TM gap above band 5 of a centred rectangular photonic crystal of round rods, with plane group c2mm

Light in the plane of an infinite crystal obeys −∇²E = (2πν)² εE, for the field perpendicular to the plane, where ν is 1 over the vacuum wavelength. The cell is spanned by perpendicular vectors of lengths 1 and 0.8, with the extra translation (1/2, 1/2). With centres in fractional coordinates, ε = 6 in discs of radius 0.07 centred at (0.15, 0.15), (0.15, 0.85), (0.35, 0.35) and (0.35, 0.65); ε = 6 in discs of radius 0.03 centred at (0.1, 1/2) and (0.4, 0); and ε = 1 elsewhere. Bound max ν₅(k) and min ν₆(k) over the Brillouin zone.

Bounds, including that on |k|, are rounded outwards (lower ones down, upper ones up). So are the percentages that bound gap/midgap, which come from the printed bounds on ν.

Wave vectors are listed in the reciprocal basis, so exp(2πi G·r) is periodic for integers G = (h, j) with h + j even, and |G|² = h² + 1.5625j². The discs fill f = 8×π×0.07²/0.8 ≈ 0.1539 and 4×π×0.03²/0.8 ≈ 0.01414 of the cell. So ε has mean 1.840 and Fourier coefficients 5 × Σ f F S, where F = 2J₁(x)/x at x = 2π|G| × radius, and S is the mean of exp(−2πi G·r) over the centres. These are the first few, with each entry calculated from unrounded values:

G | G² | x | F | S | coefficient
(1, 1) | 2.5625 | 0.70, 0.30 | 0.939, 0.989 | 0.345, −0.809 | 0.193
(2, 0) | 4 | 0.88, 0.38 | 0.906, 0.982 | −0.309, 0.309 | −0.194
(0, 2) | 6.25 | 1.10, 0.47 | 0.856, 0.972 | −0.309, 1 | −0.135
(2, 2) | 10.25 | 1.41, 0.60 | 0.772, 0.955 | 0.095, 0.309 | 0.078
(3, 1) | 10.5625 | 1.43, 0.61 | 0.765, 0.954 | −0.559, 0.309 | −0.309
(1, 3) | 15.0625 | 1.71, 0.73 | 0.677, 0.935 | −0.559, −0.809 | −0.345
(4, 0) | 16 | 1.76, 0.75 | 0.660, 0.931 | −0.809, −0.809 | −0.464

Write [g] for a function's matrix in the kept plane waves. Ritz's method, with [ε], gives upper bounds. By Cauchy–Schwarz, multiplication by a positive g is at least the operator that is [1/g]⁻¹ on those waves and 0 on the rest. Apply that to g = c − ε, with a constant c > 6. The omitted waves then decouple and see ε = c. So replacing [ε] by c − [1/g]⁻¹ gives lower bounds, so long as each omitted wave has |k + G|² ≥ cν².

Symmetry and time reversal leave 1/4 of the zone, a quadrilateral with corners Γ = (0, 0), (1, 0), (1, 9/50) and (0, 41/50). There |k| ≤ 1.025, so c = (least omitted |G| − 1.025)²/1.76², rounded down, serves up to ν = 1.76. Where a coarse search puts the edges:

waves | next G² | c | ν₅ at about (0, 0.410) | ν₆ at (1/4, 0) | time
17 | 15.0625 | 2.63 | ≤ 1.331, no lower bound | ≤ 1.526, no lower bound | 4 ms
41 | 36 | 7.99 | [1.154, 1.302] | [1.308, 1.499] | 10 ms
131 | 104 | 27.1 | [1.275, 1.289] | [1.464, 1.481] | 39 ms
349 | 281 | 79.9 | [1.2846, 1.2866] | [1.4754, 1.4779] | 0.3 s

With 349 waves, the symmetry points and corners have:

k | vacuum ν² | ν₅ | ν₆
Γ | 0, 41/16 (×4), 4 (×2) | [1.245, 1.247] | [1.494, 1.498]
(1/2, 1/2) | 0.64 (×2), 2.64 (×2), 3.77 (×2) | [1.270, 1.272] | [1.506, 1.510]
(1, 0) | 1 (×2), 25/16 (×2), 89/16 (×4) | [1.240, 1.242] | [1.648, 1.652]
(1, 9/50) | 1.05 (×3), 2.18, 5.05 (×2) | [1.230, 1.232] | [1.647, 1.651]

The quadratic form is convex in k. So on a triangle, the top Ritz value in the centre's five lowest states is greatest at a corner, and bounds ν₅ from above. Five triangles give ν₅ ≤ 1.4052:

corners | its ν there
Γ, (1/2, 1/2), (0, 41/100) | 1.3328, 1.3204, 1.3196
Γ, (1, 0), (1/2, 9/100) | 1.4010, 1.3151, 1.1846
Γ, (1, 9/50), (1/2, 1/2) | 1.4052, 1.3158, 1.3411
(0, 41/100), (1/2, 1/2), (0, 41/50) | 1.3157, 1.3197, 1.2646
(1/2, 9/100), (1, 0), (1, 9/50) | 1.2155, 1.2557, 1.2449

For ν₆, take the lower-bound form, replace it by its tangent in k at the centre, and add a large penalty, of rank five, on its own five lowest states there. The least eigenvalue is then at most ν₆², and concave in k, so it's least at a corner. Five triangles give ν₆ ≥ 1.3452, as the worst cell keeps the better bound that the same test gave on a larger cell, from which it was cut:

corners | its ν there | bound kept from a larger cell
Γ, (1/2, 0), (1/2, 9/100) | 1.4033, 1.4963, 1.4969 | –
Γ, (1/2, 1/2), (0, 41/50) | 1.3694, 1.4432, 1.5908 | –
Γ, (1, 9/50), (1/2, 1/2) | 1.2855, 1.5683, 1.4550 | 1.3452 on Γ, (1, 9/50), (0, 41/50)
(1/2, 0), (1, 0), (1/2, 9/100) | 1.5078, 1.6230, 1.5063 | –
(1/2, 9/100), (1, 0), (1, 9/50) | 1.4848, 1.6397, 1.6390 | –

Now bisect the worst cell repeatedly, each half keeping its parent's bound if that is better.

triangles | max ν₅ ≤ | min ν₆ ≥ | gap/midgap ≥ | time
2 + 2 | 1.4909 | 1.2247 | not proved | 0.2 s
5 + 5 | 1.4052 | 1.3452 | not proved | 0.5 s
20 + 20 | 1.3030 | 1.4658 | 11.7% | 2.4 s
80 + 80 | 1.2948 | 1.4752 | 13.0% | 9.9 s
80 + 240 | 1.2948 | 1.4754 | 13.0% | 24 s

So 1.2948 < ν < 1.4754 has no TM mode. Conversely ν₅ ≥ 1.2927 at about (0, 0.320) and ν₆ ≤ 1.4779 at (1/4, 0), which encloses both edges and limits the ratio to 13.4%. Before rounding, the cutoff's uncertainty in those two levels makes up nearly all of the enclosures' combined width. Those two Ritz states hold 63% and 41% of their electric energy where ε = 6.

TE modes fill this gap: band 4 runs from below 1.13 at (1, 0) to above 1.437 at (1/2, 1/2) and band 5 runs from below 1.417 at Γ to above 1.759 at (1, 0).

With 143 waves and other sizes:

radius | max ν₅ | min ν₆
0.055, 0.015 | [1.437, 1.456] | [1.636, 1.654]
0.065, 0.025 | [1.329, 1.350] | [1.522, 1.545]
0.075, 0.035 | [1.227, 1.246] | [1.393, 1.414]
0.085, 0.045 | [1.141, 1.153] | [1.269, 1.287]

Raising ε anywhere lowers every frequency, so 1.35 < ν < 1.393 stays free of TM modes even if each radius errs independently by up to 0.005.